Blume–Capel model on the triangular lattice, with J₁, J₂, J₃, J₄, J₅ and D

The infinite triangular lattice consists of the integer points (x, y), with metric R² = x² + xy + y². Each site has a spin S = 0 or ±1, and H = Σ J SᵢSⱼ + Σ D Sᵢ², counting each pair once, with couplings labelled by symmetry class.

class | R² | example | pairs per site
1 | 1 | (0,0) to (1,0) | 3
2 | 3 | (0,0) to (1,1) | 3
3 | 4 | (0,0) to (2,0) | 3
4 | 7 | (0,0) to (2,1) | 6
5 | 9 | (0,0) to (3,0) | 3

Bound the ground-state energy per site, E₀, for (J₁, J₂, J₃, J₄, J₅, D) = (−4, 3, 1, 2, −2, 10), (5, 2, 1, −1, −1, 7) and (−6, −3, 2, 2, 2, 19).

With spatial averages Q = ⟨S²⟩ and C = ⟨SᵢSⱼ⟩, the energy per site is E = 3J₁C₁ + 3J₂C₂ + 3J₃C₃ + 6J₄C₄ + 3J₅C₅ + DQ. An inequality that holds in every state of a small cluster can be averaged over all the cluster's symmetry images. That makes it a linear constraint on these moments in any configuration, periodic or not. Below, a, b, c, … are the values on a cluster's sites, in order, and brackets give the classes of their pairs. Each step adds a constraint that the last optimum violates, and minimizes E again. The steps were picked from a wider search, with the final certificate known.

For (−4, 3, 1, 2, −2, 10), E = 10Q − 12C₁ + 9C₂ + 3C₃ + 12C₄ − 6C₅. Term by term, E ≥ −42 at the moments (Q, C₁, C₂, C₃, C₄, C₅) = (0, 1, −1, −1, −1, 1).
On the pair a (0,0), b (1,0) [in class 1], the integer N = a−b has ⟨N⟩ = 0 and ⟨N²⟩ = 2Q − 2C₁, so N(N−1) ≥ 0 gives L₁ = Q − C₁ ≥ 0. It was −1 at the last optimum; now linear programming gives E ≥ −32 at (1, 1, −1, −1, −1, 1).
On the triangle a (0,0), b (3,0), c (0,1) [ac in class 1; bc in 4; ab in 5], (b+c−2a)(b+c−2a−1) ≥ 0 gives L₂ = 3Q − 2C₁ + C₄ − 2C₅ ≥ 0. It was −2; now E ≥ −26 at (1, 1, −1, −1, −1, 0).
On (0,0), (1,0), (1,1) [ab, bc in 1; ac in 2], (2b−a−c)(2b−a−c−1) ≥ 0 gives L₃ = 3Q − 4C₁ + C₂ ≥ 0. It was −2; now E ≥ −23 at (1, 1/2, −1, −1, −1, 1/2).
On (2,0), (0,1), (1,2) [all pairs in class 2], ab + ac + bc ≥ −1 in all 3³ states, so L₄ = 1 + 3C₂ ≥ 0. It was −2; now E ≥ −18 at (1, 2/3, −1/3, −1, −1, 1/3).
On (0,0), (1,0), (2,0) [ab, bc in 1; ac in 3], −ab + ac − bc ≥ −1 in all 3³ states, so L₅ = 1 − 2C₁ + C₃ ≥ 0. It was −4/3; now E ≥ −134/9 at (1/9, 0, −1/3, −1, −1, −1/3).
On (0,0), (2,0) [in class 3], a² + b² + 2ab ≥ 0 in all 3² states, so L₆ = Q + C₃ ≥ 0. It was −8/9; now E ≥ −218/15 at (7/15, 4/15, −1/3, −7/15, −1, −1/15).
On the straight row a (−1,0), b (0,0), c (1,0), d (2,0) [ab, bc, cd in 1; ac, bd in 3; ad in 5], N = a−b+c−d has ⟨N⟩ = 0 and ⟨N²⟩ = 4Q − 6C₁ + 4C₃ − 2C₅, so N(N−1) ≥ 0 gives L₇ = 2Q − 3C₁ + 2C₃ − C₅ ≥ 0. It was −11/15; now E ≥ −85/6 at (5/6, 13/24, −1/3, 1/12, −1, 5/24).
On the rectangle a (0,0), b (2,0), c (−1,2), d (1,2), add these lines, whose means follow the arrows:
  a² + b² + c² + d² → 4Q
  2(ac + bd) → 4C₂
  2(ab + cd) → 4C₃
  2(ad + bc) → 4C₄
Over 3⁴ states the least sum is 0, so L₈ = Q + C₂ + C₃ + C₄ ≥ 0. It was −5/12; now E ≥ −14 at (1, 2/3, −1/3, 1/3, −1, 1/3).
On a (1,0), b (3,0), c (0,1), d (3,1), e (0,3), f (1,3) [ac, bd, ef in 1; ab, ce, df in 3; ad, ae, bc, bf, cf, de in 4; af, be, cd in 5], N = a−b−c+d+e−f has ⟨N⟩ = 0 and ⟨N²⟩ = 6Q − 6C₁ − 6C₃ + 12C₄ − 6C₅, so N(N−1) ≥ 0 gives L₉ = Q − C₁ − C₃ + 2C₄ − C₅ ≥ 0. It was −7/3; now E ≥ −4 at (1, 1/3, −1/3, −1/3, −1/3, 1/3).
The certificate is E + 4 = 2L₄ + (3/2)L₅ + (3/2)L₇ + 3L₈ + (9/2)L₉ + (1/2)(1 − Q), in which no term is negative. From above, a search of periodic cells suggests S = −1 where y ≡ 0, 1 mod 4; otherwise S = +1 (4-site cell). Per cell SᵢSⱼ sums to 4 over 12, −4 over 12, −4 over 12, −8 over 24 and 4 over 12 pairs, which matches the optimum, so E₀ = −4.
Relative to the ordering energy (a uniformly random configuration’s energy minus this one’s), 20/3 + 4 = 32/3, the gap went 356%, 263%, 206%, 178%, 131%, 102%, 99%, 95%, 94%, 0, and dropping one constraint reopens it to 38% (L₄), 7.5% (L₅), 14% (L₇), 38% (L₈) or 94% (L₉). The simpler choice of S = 0 everywhere has moments (0, 0, 0, 0, 0, 0), so the certificate's nonzero terms are L₄ = 1, L₅ = 1 and 1 − Q = 1, and it lies 2·1 + (3/2)·1 + (1/2)·1 = 4 above the lower bound.

For (5, 2, 1, −1, −1, 7), E = 7Q + 15C₁ + 6C₂ + 3C₃ − 6C₄ − 3C₅. With L₁ to L₉, E ≥ −26 at (0, −1, −1/3, 0, 1, 1).
On (0,0), (2,1) [in class 4], (b−a)(b−a−1) ≥ 0 gives L₁₀ = Q − C₄ ≥ 0. It was −1; now E ≥ −22 at (1, −1, −1/3, −1, 1, 1).
On a (0,−1), b (−1,0), c (2,0), d (1,1), e (0,2), add:
  2(a² + b² + d²) + c² + e² → 8Q
  4ab + 3(cd + de) → 10C₁
  2ce → 2C₃
  −3(ac + be) − 4(ad + bd) → −14C₄
  −3(ae + bc) → −6C₅
Over 3⁵ states the least sum is 0, so L₁₁ = 4Q + 5C₁ + C₃ − 7C₄ − 3C₅ ≥ 0. It was −12; now E ≥ −89/8 at (0, −1, −1/3, 13/24, −5/24, −1).
On the sites of L₁, a² + b² + 2ab ≥ 0 in all 3² states, so L₁₂ = Q + C₁ ≥ 0. It was −1; now E ≥ −21/2 at (1, −1, −1/3, −5/6, 1/6, −1).
On the regular hexagon a (1,0), b (2,0), c (0,1), d (2,1), e (0,2), f (1,2), add:
  a² + b² + c² + d² + e² + f² → 6Q
  2(ab + ac + bd + ce + df + ef) → 12C₁
  2(ad + ae + bc + bf + cf + de) → 12C₂
  2(af + be + cd) → 6C₃
Over 3⁶ states the least sum is 0, so L₁₃ = Q + 2C₁ + 2C₂ + C₃ ≥ 0. It was −5/2; now E ≥ −68/13 at (1, −1, 0, 1, −3/13, 7/13).
On a (1,0), b (3,0), c (0,1), d (3,1), e (0,2), f (2,2) [ac, bd, ce, df in 1; ae, bf in 2; ab, ef in 3; ad, af, bc, be, cf, de in 4; cd in 5], N = a−b+2c−2d+e−f has ⟨N⟩ = 0 and ⟨N²⟩ = 12Q + 16C₁ + 4C₂ − 4C₃ − 20C₄ − 8C₅, so N(N−1) ≥ 0 gives L₁₄ = 3Q + 4C₁ + C₂ − C₃ − 5C₄ − 2C₅ ≥ 0. It was −25/13; now E ≥ −274/59 at (1, −1, 25/59, 9/59, −29/59, 51/59).
On the sites of L₁₁, add:
  a² + b² + c² + e² → 4Q
  2ab + cd + de → 4C₁
  2ce → 2C₃
  −(ad + bd) − 2(ac + be) → −6C₄
  −2(ae + bc) → −4C₅
Over 3⁵ states the least sum is 0, so L₁₅ = 2Q + 2C₁ + C₃ − 3C₄ − 2C₅ ≥ 0. It was −6/59; now E ≥ −32/7 at (1, −1, 3/7, 1/7, −3/7, 5/7).
On the centred hexagon a (1,0), b (2,0), c (0,1), d (1,1), e (2,1), f (0,2), g (1,2), add:
  2d² + a² + b² + c² + e² + f² + g² → 8Q
  3(ad + bd + cd + de + df + dg) + 2(ab + ac + be + cf + eg + fg) → 30C₁
  2(ae + af + bc + bg + cg + ef) → 12C₂
  2(ag + bf + ce) → 6C₃
Over 3⁷ states the least sum is 0, so L₁₆ = 4Q + 15C₁ + 6C₂ + 3C₃ ≥ 0. It was −8; now E ≥ 0 at (0, 0, 0, 0, 0, 0).
The certificate is E = (1/7)L₁₁ + L₁₃ + (4/7)L₁₄ + (5/7)L₁₅ + (4/7)L₁₆. Take S = 0 everywhere. Per cell SᵢSⱼ sums to 0 over 3, 0 over 3, 0 over 3, 0 over 6 and 0 over 3 pairs, which matches the optimum, so E₀ = 0.
Relative to the ordering energy, 14/3, the gap went 557%, 471%, 238%, 225%, 112%, 99.5%, 98%, 0, and dropping one constraint reopens it to 4.3% (L₁₁), 7.8% (L₁₃), 9.5% (L₁₄), 7.4% (L₁₅) or 98% (L₁₆).

For (−6, −3, 2, 2, 2, 19), E = 19Q − 18C₁ − 9C₂ + 6C₃ + 12C₄ + 6C₅. With L₁ to L₁₆, E ≥ −74/3 at (1/3, 1/3, 1, −1/3, −2/3, −1).
On (0,0), (1,1) [in class 2], (a−b)(a−b−1) ≥ 0 gives L₁₇ = Q − C₂ ≥ 0. It was −2/3; now E ≥ −18 at (3/4, 1/4, 3/4, −1/2, −1, −1).
On a (0,−1), b (2,−1), c (−1,0), d (0,0), e (1,0), f (2,0), g (0,1), k (−1,2), l (0,2), add:
  6(a² + b² + c² + f² + k² + l²) + 4(d² + e² + g²) → 48Q
  6(ac + bf + kl) + 2(de + dg + eg) − 7(ad + be + cd + ef + gk + gl) → −18C₁
  −6(ae + bd + cg + dk + el + fg) → −36C₂
  6(ab + ck + fl) − 5(ag + bg + ce + df + dl + ek) → −12C₃
  12(af + ak + bc + bl + cl + fk) → 72C₄
  6(al + bk + cf) → 18C₅
Over 3⁹ states the least sum is 0, so L₁₈ = 8Q − 3C₁ − 6C₂ − 2C₃ + 12C₄ + 3C₅ ≥ 0. It was −53/4; now E ≥ −8 at (1/3, 1/3, 1/3, −1/3, 2/9, −1).
On the sites of L₅, a² + 2b² + c² − 3ab + 2ac − 3bc ≥ 0 in all 3³ states, so L₁₉ = 2Q − 3C₁ + C₃ ≥ 0. It was −2/3; now E ≥ −6 at (3/5, 1/5, 3/5, −3/5, 1/10, −1).
On a (0,0), b (3,0), c (0,1), d (0,2) [ac, cd in 1; ad in 3; bc, bd in 4; ab in 5], a² + c² + d² + ab − 2ac + 2ad − bc + bd − 2cd ≥ 0 in all 3⁴ states, so L₂₀ = 3Q − 4C₁ + 2C₃ + C₅ ≥ 0. It was −6/5; now E ≥ −3 at (1, 0, 1, −1, −1/12, −1).
On a (0,0), b (1,0), c (2,0), d (0,1), e (2,1), f (0,2), add:
  a² + b² + c² + d² + f² → 5Q
  2bd − ce − 2(ab + ad + bc + df) → −7C₁
  be − ef − 2(bf + cd) → −4C₂
  2(ac + af + cf) + de → 7C₃
  −ae → −C₄
Over 3⁶ states the least sum is 0, so L₂₁ = 5Q − 7C₁ − 4C₂ + 7C₃ − C₄ ≥ 0. It was −71/12; now E ≥ −160/77 at (1, 71/77, 1, 65/77, 5/11, −1).
On a cluster of 9 sites, optimized weights (not listed), checked on all 3⁹ states, give L₂₂ = 1 + 60Q − 81C₁ − 15C₂ + 42C₃ − 3C₄ + 18C₅ ≥ 0. It was −970/77; now E ≥ −2354/6597 at (4945/6597, 3263/6597, 257/2199, −71/6597, −1697/6597, −547/2199).
On a (0,0), b (1,0), c (2,0), d (0,1), e (1,1), f (2,1), g (0,2), k (1,2), add:
  4e² + 2(b² + c² + d² + g²) + f² + k² → 14Q
  −(cf + gk) − 2(ab + ad + fk) − 4(bc + be + ce + de + dg + ef + eg + ek) → −40C₁
  bf + ck + dk + fg → 4C₂
  4cg + 3(bk + df) + 2(ac + ag) → 14C₃
Over 3⁸ states the least sum is −8, so L₂₃ = 4 + 7Q − 20C₁ + 2C₂ + 7C₃ ≥ 0. It was −3212/6597; now E ≥ −1/3 at (2/3, 4/9, 1/9, 0, −2/9, −2/9).
The certificate is E + 1/3 = (1/3212)L₉ + (3371/3212)L₁₈ + (262/803)L₂₀ + (279/1606)L₂₁ + (338/2409)L₂₂ + (155/3212)L₂₃. Take S = −1 where y ≡ 0, 1 mod 6; S = +1 for 3, 4; otherwise S = 0 (6-site cell). Per cell SᵢSⱼ sums to 8 over 18, 2 over 18, 0 over 18, −8 over 36 and −4 over 18 pairs, which matches the optimum, so E₀ = −1/3.
Relative to the ordering energy, 38/3 + 1/3 = 13, the gap went 187%, 136%, 59%, 44%, 21%, 13%, 0.18%, 0, and dropping one constraint reopens it to 92% (L₁₈), 0.42% (L₂₀), 3.8% (L₂₁), 13% (L₂₂) or 0.18% (L₂₃). Dropping just L₉ costs nothing. The simpler choice of S = 0 everywhere has moments (0, 0, 0, 0, 0, 0), so the certificate's nonzero terms are L₂₂ = 1 and L₂₃ = 4, and it lies (338/2409)·1 + (155/3212)·4 = 1/3 above the lower bound.

The searches whose results were kept took 1 s.